Comparing four minima of two electrons on charges 1, 3/2 and 1

Two electrons move in the continuum around fixed charges 3/2, 1 and 1. In atomic units Ĥ has their kinetic energy and all Coulomb energies, including C/R among the centres. E(R) is the lowest level of the symmetry named:
(a) X(1), X(2) and X(3) lie on a line in that order, with spacing R, with charges (1, 3/2, 1): ¹Σg⁺ (totally symmetric) of D∞h
(b) X(1), X(2) and X(3) lie on a line in that order, with spacing R, with charges (3/2, 1, 1): ¹Σ⁺ (totally symmetric) of C∞v
(c) X(1) and X(3) are each a distance R from X(2), at an angle of 90°, with charges (1, 3/2, 1): ¹A₁ of C2v
(d) X(1), X(2) and X(3) form an equilateral triangle of side R, with charges (3/2, 1, 1): ¹A₁ of C2v
How do their minima over R compare?

Bounds are rounded outwards (lower ones down, upper ones up). Differences between minima and their percentages come from the printed bounds.

At sizes chosen from an uncertified scan of each curve, correlated Gaussians give upper bounds. Lower bounds come from Bazley's projection of the repulsion, or from Temple's inequality weighted by the inverse kinetic energy, with Bazley's bound on the next level of the same symmetry. Near each minimum:

curve | C | enclosures of E at sizes R
(a) | 2·(3/2)/1 + 1/2 = 3.5 | [−1.75732644, −1.75732375] at 1.74, [−1.75733103, −1.75732846] at 1.75, [−1.75732598, −1.75732387] at 1.753
(b) | 1/1 + (3/2)/1 + (3/2)/2 = 3.25 | [−1.6536219, −1.6535823] at 1.703, [−1.6536764, −1.6536421] at 1.73, [−1.6536198, −1.6535834] at 1.75
(c) | 2·(3/2)/1 + 1/1.414 ≈ 3.707 | [−1.75844033, −1.75843246] at 1.695, [−1.75845318, −1.75844552] at 1.7, [−1.75843729, −1.75842960] at 1.715
(d) | 1/1 + 2·(3/2)/1 = 4 | [−1.73299538, −1.73298634] at 1.764, [−1.73301176, −1.73300301] at 1.77, [−1.73299779, −1.73298967] at 1.785

Scaling lengths by R turns R²Ĥ into a kinetic energy plus R times a fixed potential, so R²E is concave and lies above its chords. The chords through those sizes bound the minimum, and chords through further ones, which are not listed, show that E is higher in the rest of the range given. Where that range is open at one end or both, bounds without the electrons' repulsion cover what remains. A minimum over less than all R may be only local.

curve | sizes solved | range | R at the minimum | minimum | above (c)
(a) | 17 | R ≤ 12 | 1.74 to 1.753 | [−1.7573433, −1.75732846] | [0.00110222, 0.00115114] (±2.2%)
(b) | 18 | R ≤ 7.5 | 1.703 to 1.75 | [−1.653754, −1.6536421] | [0.10469152, 0.1048375] (±0.070%)
(c) | 15 | R ≤ 11 | 1.695 to 1.715 | [−1.7584796, −1.75844552] | —
(d) | 15 | R ≤ 10 | 1.764 to 1.785 | [−1.7330360, −1.73300301] | [0.02540952, 0.02547659] (±0.13%)

The minima are ordered (c) < (a) < (d) < (b). At R = 1.7, (c) is at least 0.00110222 below each of the others anywhere in its range. Nothing is proved about other shapes.